6 + 4 unequal charges on the sphere S² with the Coulomb repulsion 1/r

10 classical particles lie on the unit sphere in ℝ³: 6 of kind A with charge q = 1 and 4 of kind B with charge q = 2. A pair at chord distance r has the energy qq′ times 1/r. Enclose the lowest total energy E₀.

Bounds are rounded outwards (lower ones down, upper ones up). Unless stated otherwise, gaps come from the printed bounds, and shares of the gap are rounded so that they add up.

With t = x·y = 1 − r²/2, two unit charges have f(t) = 1/(2 − 2t)^(1/2). The zonal polynomials of S² are P₁ = t, P₂ = (3t² − 1)/2, P₃ = (5t³ − 3t)/2, P₄ = (35t⁴ − 30t² + 3)/8, … By the addition theorem, Σ_ij z_i z_j P_k(t_ij) ≥ 0 for any weights z.

First take z = q. Then any h = Σ c_k P_k ≤ f with c₁, c₂, … ≥ 0 gives E₀ ≥ [196c₀ − 22h(1)]/2, as Σq = 14 and Σq² = 22. That is the Delsarte–Yudin problem for M = 98/11 ≈ 8.909 equal particles. If their low multipoles vanished, a particle's partners would have Σ t^j = M⟨t^j⟩ − 1, with the uniform average ⟨t^j⟩, that is −1, 1.9697, −1, 0.7818, … The best h of degree m touches f at the nodes t of their Gauss or Radau rule, with weights w, and proves 11 Σ w f. The table uses the unrounded t and w.
m | t (w) | f(t) | lower bound
1 | −0.126 (7.91) | 0.6662 | 57.96
2 | −1 (1.85), 0.140 (6.06) | 0.5000, 0.7626 | 61.00
3 | −0.693 (3.33), 0.285 (4.58) | 0.5435, 0.8364 | 62.037

A single h touches f at the same t for all pairs, whatever their charges. Instead give pairs of the kinds a and b their own h_ab = c_ab + Σ G_k[a, b] P_k ≤ f. If the matrices G_k are positive semidefinite, each multipole term T_k = ½ Σ_ij q_i q_j G_k[a_i, a_j] P_k(t_ij) is nonnegative, and E is a constant plus Σ_pairs qq′(f − h_ab) + Σ T_k. A certificate of degree 4, checked in interval arithmetic, is
h_AA = 0.84049 + 0.5525 P₁ + 0.3183 P₂ + 0.1486 P₃ + 0.0423 P₄
h_AB = 0.81683 + 0.4871 P₁ + 0.2375 P₂ + 0.0841 P₃ + 0.0135 P₄
h_BB = 0.79389 + 0.4295 P₁ + 0.1773 P₂ + 0.0476 P₃ + 0.0044 P₄
The G_k pass an exact positivity test, with determinants 3.2×10⁻⁵, 2.8×10⁻⁵, 5.5×10⁻⁷, 3.9×10⁻⁶. The constant is qq′c_ab for each pair, less ½q² Σ_k G_k[a, a] for each particle:
E₀ ≥ 15 × 0.84049 + 48 × 0.81683 + 24 × 0.79389 − 3 × 1.0617 − 8 × 0.6588 = 62.41305.

Semidefinite programs give the best certificates. The middle columns are the dual optimum's nearest shell with at least 0.05 partners, as t (partners), and are uncertified.
degree | A around A | A around B | B around B | lower bound | seconds
1 | −0.035 (5) | −0.116 (6) | −0.204 (3) | 58.02 | 0.05
2 | 0.276 (4.33) | 0.154 (4.1) | 0.014 (2.67) | 61.14 | 0.07
4 | 0.524 (1.96) | 0.315 (3.82) | 0.078 (1.71) | 62.4164 | 0.1
5 | 0.504 (1.89) | 0.327 (3.86) | 0.102 (1.49) | 62.4338 | 0.1
9 | 0.511 (1.82) | 0.325 (3.9) | 0.111 (1.42) | 62.4395 | 0.3
16 | 0.511 (1.82) | 0.325 (3.9) | 0.111 (1.42) | 62.4395 | 0.5

The best of 800 numerical descents (point group C4v) has its nearest pairs in these ranges (up to four in a row).
pairs | t (partners) | energy of all such pairs
A around A | 0.57 (1.33), 0.33 (1.33), −0.34 (0.67), −0.57 (1.33) | 11.7703
A around B | 0.35 to 0.33 (3), −0.33 (1), −0.74 (2) | 34.4921
B around B | 0.11 (2), −0.78 (1) | 16.2370
So 62.4395 ≤ E₀ ≤ 62.4994. Relative to the correlation energy (the 24.50 saved over random positions), the gap is 1.9% with a single h of degree 3, and with matrices 18% at degree 1, 5.5% at 2, 0.34% at 4, 0.27% at 5, 0.24% at 9 and 0.24% at 16.

From unrounded values, the last gap comes from f − h on AA pairs (48%), f − h on AB pairs (12%), T₄ (11%), T₇ (7%) and other terms, each no larger (22% in all). In the degree-16 certificate, the top eigenvectors of G₁, G₂, …, times the charges, weight a B 1.75, 1.46, 1.07, 0.51, −0.73 times as much as an A, against the charge ratio 2.